Density-matrix bounds for propynal (HCCCHO) as the C1–C2 bond stretches, (8e, 8o)

The model geometry is planar Cs, with these bond lengths in Å: C1–C2 1.20; C2–C3 1.43; C3–O 1.19; C1–H1 1.05; C3–H2 1.12. Angles: C2–C1–H1 180°, C1–C2–C3 180°, O–C3–C2 126°, H2–C3–C2 112°. From there C1–C2 is set to r = 1, 1.2, 1.4, 1.7, 2, 2.4 and 3 Å, the pieces moving rigidly. At each point H is the Coulomb Hamiltonian of 8 electrons in the 8 natural orbitals of a ¹A′ CASSCF/cc-pVDZ solution, with 10 inner orbitals (10 a′) kept full. This finite model is defined by its integrals in double precision, and its lower bounds say nothing about the continuum.

Orbitals at 1.2 Å (Cs labels; main atomic weights):
1 (a′): σ(C1–C2); C1 2p 29%, C2 2p 29%, C2 2s 21%
2 (a″): π(C–C); C2 2p 44%, C1 2p 34%
3 (a′): in-plane π(C1–C2); C1 2p 50%, C2 2p 49%
4 (a″): π(C3–O); O 2p 55%, C3 2p 24%
5 (a″): π*(C3–O); C3 2p 39%, O 2p 30%, C1 2p 22%
6 (a′): in-plane π*(C1–C2); C1 2p 49%, C2 2p 49%
7 (a″): π*(C–C); C2 2p 41%, C1 2p 30%
8 (a′): σ*(C1–C2); C2 2s 38%, C1 2s 36%

E(r) is H's lowest singlet eigenvalue, in millihartree (mEh) from −189.551 hartree. The correlation energy will mean its depth below the restricted Hartree–Fock solution of H that is reached from Φ, the closed-shell determinant of these orbitals with most weight in that state. How do the lower bounds hold up along this path, and do MP2 or coupled cluster fall below them?

Energy bounds are rounded outwards (lower ones down, upper ones up), and MP2, CCSD and CCSD(T) energies towards E. The bounds' gaps, and the percentages that follow, come from the printed numbers.

⟨H⟩ is linear in the one- and two-electron density matrices (the moments), so its minimum under conditions that every state obeys is a lower bound, here certified in interval arithmetic. The minimizing moments are called the optimum. With annihilators a, occupations n = a†a and their total N, ⟨B†B⟩ ≥ 0 for any linear combination B of monomials aa (D), a†a† (Q) or a†a (G). For aaa (T1) or a†aa (T2), the three-electron terms cancel in ⟨B†B + BB†⟩ ≥ 0. The moments are spin-invariant, and obey the sum rules ⟨X(N − 8)⟩ = ⟨XS_z⟩ = 0 for X = 1 or a†a.

Full CI gives the trial state Ψ (¹A′), which is numerically exact, so the gaps below are the lower bounds' own slack.
r | natural occupations | weight of Φ | correlation energy | E ≤
1 Å | 1.99 1.97 1.97 1.92 0.08 0.03 0.03 0.01 | 0.92 | 113 | 8.560
1.2 Å | 1.98 1.94 1.94 1.92 0.09 0.06 0.05 0.02 | 0.90 | 139 | −139.658
1.4 Å | 1.97 1.93 1.90 1.89 0.12 0.10 0.06 0.03 | 0.85 | 171 | −102.634
1.7 Å | 1.93 1.93 1.77 1.76 0.25 0.23 0.08 0.07 | 0.72 | 225 | 30.21
2 Å | 1.92 1.82 1.51 1.49 0.51 0.48 0.19 0.07 | 0.48 | 261 | 136.30
2.4 Å | 1.92 1.54 1.21 1.20 0.80 0.78 0.47 0.07 | 0.22 | 324 | 200.691
3 Å | 1.92 1.21 1.06 1.06 0.94 0.94 0.79 0.07 | 0.10 | 257 | 222.020

Lower bounds, with each gap as a share of the correlation energy:
r | DQ | DQG | DQG+T1 | DQG+T1+T2
1 Å | −358 (324%) | 3.67 (4.3%) | 6.48 (1.8%) | 8.256 (0.27%)
1.2 Å | −723 (420%) | −147.00 (5.3%) | −143.26 (2.6%) | −140.357 (0.50%)
1.4 Å | −989 (518%) | −113.88 (6.6%) | −108.49 (3.4%) | −104.080 (0.85%)
1.7 Å | −1372 (623%) | 11.50 (8.3%) | 20.58 (4.3%) | 27.01 (1.4%)
2 Å | −1555 (648%) | 115.0 (8.2%) | 126.22 (3.9%) | 132.77 (1.4%)
2.4 Å | −1696 (585%) | 183.42 (5.3%) | 193.93 (2.1%) | 198.769 (0.59%)
3 Å | −1835 (800%) | 210.82 (4.4%) | 218.45 (1.4%) | 221.203 (0.32%)
mean seconds | 0.2 | 0.3 | 0.8 | 6.4

Next is the DQG optimum, uncertified. An eigenvalue is the least value of a condition's mean square over B with coefficients of norm 1 (– if above −10⁻⁵).
r | DQG gap | largest difference from Ψ's occupations | T1 eigenvalue | T2 eigenvalue | gap closed by T1
1 Å | 4.89 | 0.0047 | −0.0038 | −0.0055 | 57%
1.2 Å | 7.342 | 0.011 | −0.0060 | −0.0078 | 51%
1.4 Å | 11.246 | 0.024 | −0.0089 | −0.011 | 48%
1.7 Å | 18.71 | 0.019 | −0.022 | −0.032 | 49%
2 Å | 21.3 | 0.019 | −0.028 | −0.051 | 53%
2.4 Å | 17.271 | 0.091 | −0.079 | −0.11 | 61%
3 Å | 11.20 | 0.22 | −0.071 | −0.11 | 68%

At 1.2 Å, Ψ has the leading weights |22220000⟩ 0.897, |22202000⟩ 0.024, |22020200⟩ 0.014 (digits are occupations of that point's natural orbitals, in order). The DQG optimum violates T2, for example on orbitals 2 [π(C–C)], 4 [π(C3–O)] and 7 [π*(C–C)]. Take B₁ = a†₂↓a₇↑a₄↑, B₂ = a†₄↓a₇↑a₂↑ and B₃ = a†₄↓a₇↑a₄↑ (braces are anticommutators).
rounded mean of | Ψ | DQG
{B₁†, B₁} = (1−n₂↓)n₄↑n₇↑ + n₂↓(1−n₄↑)(1−n₇↑) = n₂↓ − n₂↓n₄↑ − n₂↓n₇↑ + n₄↑n₇↑ | 0.0341 | 0.0391
{B₂†, B₂} = n₂↑(1−n₄↓)n₇↑ + (1−n₂↑)n₄↓(1−n₇↑) | 0.0138 | 0.0104
{B₃†, B₃} = n₄↑(1−n₄↓)n₇↑ + (1−n₄↑)n₄↓(1−n₇↑) | 0.0067 | 0.0034
{B₁†, B₂} = −[n₇↑ + (1−n₇↑)]a†₄↑a†₄↓a₂↓a₂↑ = −a†₄↑a†₄↓a₂↓a₂↑ | −0.0097 | −0.0145
{B₁†, B₃} = −[n₄↑n₇↑ − (1−n₄↑)(1−n₇↑)]a†₄↓a₂↓ = (1 − n₄↑ − n₇↑)a†₄↓a₂↓ | −0.0091 | −0.0050
{B₂†, B₃} = [(1−n₄↓)n₇↑ − n₄↓(1−n₇↑)]a†₂↑a₄↑ = −(n₄↓ − n₇↑)a†₂↑a₄↑ | −0.0037 | −0.0037
For B = B₁ + 2B₂ + 2B₃, the last column gives ⟨B†B + BB†⟩ = 0.0391 + 4×0.0104 + 4×0.0034 − 4×0.0145 − 4×0.0050 − 8×0.0037 = −0.0133, against 0.0113 in Ψ. Alone, this 3×3 block gives E ≥ −146.95, closing 0.7% of the gap.

That optimum also violates T1, for example on orbitals 3 [in-plane π(C1–C2)], 6 [in-plane π*(C1–C2)] and 8 [σ*(C1–C2)]. Take B₁ = a₈↓a₈↑a₆↑ and B₂ = a₆↑a₃↓a₃↑.
rounded mean of | Ψ | DQG
{B₁†, B₁} = n₆↑n₈↑n₈↓ + (1−n₆↑)(1−n₈↑)(1−n₈↓) = 1 − n₆↑ − n₈↑ − n₈↓ + n₆↑n₈↑ + n₆↑n₈↓ + n₈↑n₈↓ | 0.9592 | 0.9597
{B₂†, B₂} = n₃↑n₃↓n₆↑ + (1−n₃↑)(1−n₃↓)(1−n₆↑) | 0.0009 | 0.0003
{B₁†, B₂} = [n₆↑ + (1−n₆↑)]a†₈↑a†₈↓a₃↓a₃↑ = a†₈↑a†₈↓a₃↓a₃↑ | −0.0186 | −0.0351
In the last column the cross term's size exceeds the Cauchy–Schwarz limit √(0.9597×0.0003) = 0.0170. For B = B₁ + 18B₂, ⟨B†B + BB†⟩ = 0.9597 + 324×0.0003 − 36×0.0351 = −0.2067, against 0.5812 in Ψ. Alone, this 2×2 block gains next to nothing.

At 2 Å, where the DQG gap is largest in mEh, Ψ has the leading weights |22220000⟩ 0.482, |22202000⟩ 0.104, |22111100⟩ 0.098. The DQG optimum violates T1, for example on orbitals 3 [in-plane π(C1–C2)], 6 [in-plane π*(C1–C2)] and 7 [σ*(C1–C2)]. Take B₁ = a₇↓a₇↑a₆↑ and B₂ = a₆↑a₃↓a₃↑.
rounded mean of | Ψ | DQG
{B₁†, B₁} = n₆↑n₇↑n₇↓ + (1−n₆↑)(1−n₇↑)(1−n₇↓) = 1 − n₆↑ − n₇↑ − n₇↓ + n₆↑n₇↑ + n₆↑n₇↓ + n₇↑n₇↓ | 0.680 | 0.720
{B₂†, B₂} = n₃↑n₃↓n₆↑ + (1−n₃↑)(1−n₃↓)(1−n₆↑) | 0.003 | −0.004
{B₁†, B₂} = [n₆↑ + (1−n₆↑)]a†₇↑a†₇↓a₃↓a₃↑ = a†₇↑a†₇↓a₃↓a₃↑ | −0.044 | −0.106
The last column's −0.004 for B₂ is already impossible, and the cross term makes it worse. For B = B₁ + 5B₂, ⟨B†B + BB†⟩ = 0.720 − 25×0.004 − 10×0.106 = −0.440, against 0.315 in Ψ. Alone, this 2×2 block gives E ≥ 115.5, closing 2.3% of the gap.

That optimum also violates T2, for example on orbitals 5 [π*(C1–C2)], 6 [in-plane π*(C1–C2)] and 7 [σ*(C1–C2)]. Take B₁ = a†₆↓a₇↑a₅↑ and B₂ = a†₇↓a₆↑a₅↑.
rounded mean of | Ψ | DQG
{B₁†, B₁} = n₅↑(1−n₆↓)n₇↑ + (1−n₅↑)n₆↓(1−n₇↑) = n₆↓ − n₅↑n₆↓ + n₅↑n₇↑ − n₆↓n₇↑ | 0.112 | 0.125
{B₂†, B₂} = n₅↑n₆↑(1−n₇↓) + (1−n₅↑)(1−n₆↑)n₇↓ | 0.061 | −0.006
{B₁†, B₂} = −[n₅↑ + (1−n₅↑)]a†₇↑a†₇↓a₆↓a₆↑ = −a†₇↑a†₇↓a₆↓a₆↑ | −0.022 | −0.052
The last column's −0.006 for B₂ is already impossible, and the cross term makes it worse. For B = B₁ + 2B₂, ⟨B†B + BB†⟩ = 0.125 − 4×0.006 − 4×0.052 = −0.107, against 0.268 in Ψ. Alone, this 2×2 block gains next to nothing.

At 3 Å, Ψ has the leading weights |22111100⟩ 0.106, |22220000⟩ 0.098, |21211010⟩ 0.081. The DQG optimum violates T1, for example on orbitals 3 [in-plane π(C1–C2)], 4 [π(C1–C2)] and 6 [in-plane π*(C1–C2)]. Take B₁ = a₆↑a₄↓a₄↑ and B₂ = a₆↑a₃↓a₃↑.
rounded mean of | Ψ | DQG
{B₁†, B₁} = n₄↑n₄↓n₆↑ + (1−n₄↑)(1−n₄↓)(1−n₆↑) = 1 − n₄↑ − n₄↓ − n₆↑ + n₄↑n₄↓ + n₄↑n₆↑ + n₄↓n₆↑ | 0.330 | 0.297
{B₂†, B₂} = n₃↑n₃↓n₆↑ + (1−n₃↑)(1−n₃↓)(1−n₆↑) | 0.001 | 0.010
{B₁†, B₂} = [n₆↑ + (1−n₆↑)]a†₄↑a†₄↓a₃↓a₃↑ = a†₄↑a†₄↓a₃↓a₃↑ | 0.000 | −0.119
In the last column the cross term's size exceeds the Cauchy–Schwarz limit √(0.297×0.010) = 0.054. For B = B₁ + 2B₂, ⟨B†B + BB†⟩ = 0.297 + 4×0.010 − 4×0.119 = −0.139, against 0.334 in Ψ. Alone, this 2×2 block gains next to nothing.

MP2, CCSD (iterated from the CISD amplitudes) and CCSD(T) are floating-point values for the same H, on the restricted Hartree–Fock solution that Φ relaxes to. A value below a lower bound is marked with the first rung that shows it. A – means that the method was not run, the reference being too poor, or did not converge. Unmarked values lie above E.
r | HOMO–LUMO gap (hartree) | MP2 | CCSD | CCSD(T)
1 Å | 0.69 | 33.6 | 9.09 | 8.95
1.2 Å | 0.60 | −114.5 | −138.33 | −138.60
1.4 Å | 0.51 | −78.5 | −99.7 | −100.3
1.7 Å | 0.43 | 114.2 | 38.1 | 23.7 < DQG+T1+T2
2 Å | 0.42 | 320.7 | 157.1 | 58.9 < DQG
2.4 Å | 0.30 | 456.0 | 269.5 | 82.6 < DQG
3 Å | 0.17 | 353.0 | – | –
CCSD(T) is below this H's exact energy at 1.7 Å, 2 Å and 2.4 Å, at 2.4 Å by at least 198.769 − 82.6 = 116.169 mEh (36% of the correlation energy).

One point's lower bound and another's upper bound enclose E(3 Å) − E(1.2 Å), which the trial energies put at 361.678.
conditions | at least | at most | width over that
DQG | 210.82 − (−139.658) = 350.478 | 222.020 − (−147.00) = 369.02 | 5.1%
DQG+T1 | 218.45 − (−139.658) = 358.108 | 222.020 − (−143.26) = 365.28 | 2.0%
DQG+T1+T2 | 221.203 − (−139.658) = 360.861 | 222.020 − (−140.357) = 362.377 | 0.42%
DQG proves that 1.2 Å is the lowest of these points in this orbital space, whereas DQ cannot rule out 1 Å, 1.4 Å, 1.7 Å, 2 Å, 2.4 Å or 3 Å.